Glauber dynamics of the three-state Potts model on the diamond lattice

Every site of the diamond lattice (each site has 4 neighbours) has a colour a, b or c. A configuration's weight has a factor 2 per bond with equal colours and 2 per a. At rate 1 each site is redrawn given the rest. Bound the generator's least nonzero decay rate Δ, for all large periodic systems whose sides are multiples of 6 cells.

All bounds and ranges are rounded outwards (lower limits down, upper ones up). The percentage width comes from the printed bounds.

Dobrushin's bound. A one-site difference between two coupled copies heals at rate 1. It spreads to a neighbour no faster than its influence, the total variation by which it changes that neighbour's law. So Δ ≥ 1 − Σ influence. Throughout, outside neighbours are treated as independent, even if shared or adjacent, which only adds cases. A site's law, as one neighbour (the partner) changes, with one row for each value of its odds, up to symmetry:
other neighbours | odds a:b:c without the partner | odds if the partner is a, b, c | influence
aaa | 16:1:1 | 32:1:1, 16:2:1, 16:1:2 | 32/323
abb | 4:4:1 | 8:4:1, 4:8:1, 2:2:1 | 4/13
abc | 2:1:1 | 4:1:1, 2:2:1, 2:1:2 | 4/15
aab | 8:2:1 | 16:2:1, 8:4:1, 4:1:1 | 56/247
Here 1 − (4·4/13) is −3/13, so it fails.

Pairs. Minus the generator is a sum H of projectors hₓ = 1 − (conditional average over site x), which commute unless adjacent, so H² ≥ H + Σ{h,h′} over bonds. Also {h,h′} ≥ −c(h + h′), with c the two sites' maximal correlation given the rest. The largest distinct values:
their odds without each other | joint weights | c²
4:4:1, 4:4:1 | [[16,8,2], [8,16,2], [2,2,1]] | 16/169
So the largest c equals the largest influence, and this gains nothing on Dobrushin.

Clusters. A semidefinite program shares the products in H² among the bonds and the connected sets of k sites, so that each set's Σb{h,h′} + Σah is ≥ 0 for every boundary. Then Δ ≥ 1 − Σa, summed over the sets that contain a site.
k | shapes | boundary cases | Δ ≥ (each a constant) | Δ ≥ (each a depends on the neighbours) | unknowns in the latter | seconds
2 | 1 | 55 | fails (≈ −0.23) | fails (≈ −0.015) | 30 | 0.1
3 | 1 | 385 | fails (≈ −0.12) | 0.0370 | 98 | 8
Without the positive products of non-neighbours, k = 3 gives 0.0114.

Upper bound. Δ ≤ ⟨H²⟩/⟨H⟩ for any test function. Take Σεₓuₓ, with u = 1, 0, 0 on a, b, c and ε of one sign. With dₓ = hₓuₓ, the ratio is 1 + 2Σ_bonds Re(ε*ε′)⟨dd′⟩/Σ_sites |ε|²⟨d²⟩. Each average lies between its extremes over all boundary conditions of a surrounding patch:
patch | ⟨d²⟩ | ⟨dd′⟩ | Δ ≤
8 sites (0.06 s) | 0.078 to 0.212 | −0.0481 to −0.0095 | 0.821
10 sites (0.1 s) | 0.08 to 0.209 | −0.048 to −0.0097 | 0.815
12 sites (0.5 s) | 0.081 to 0.204 | −0.048 to −0.0099 | 0.806
Per cell, the last is 1 + (−8·0.0099)/(2·0.204). So 0.0370 ≤ Δ ≤ 0.806, a width of 95% of the upper bound.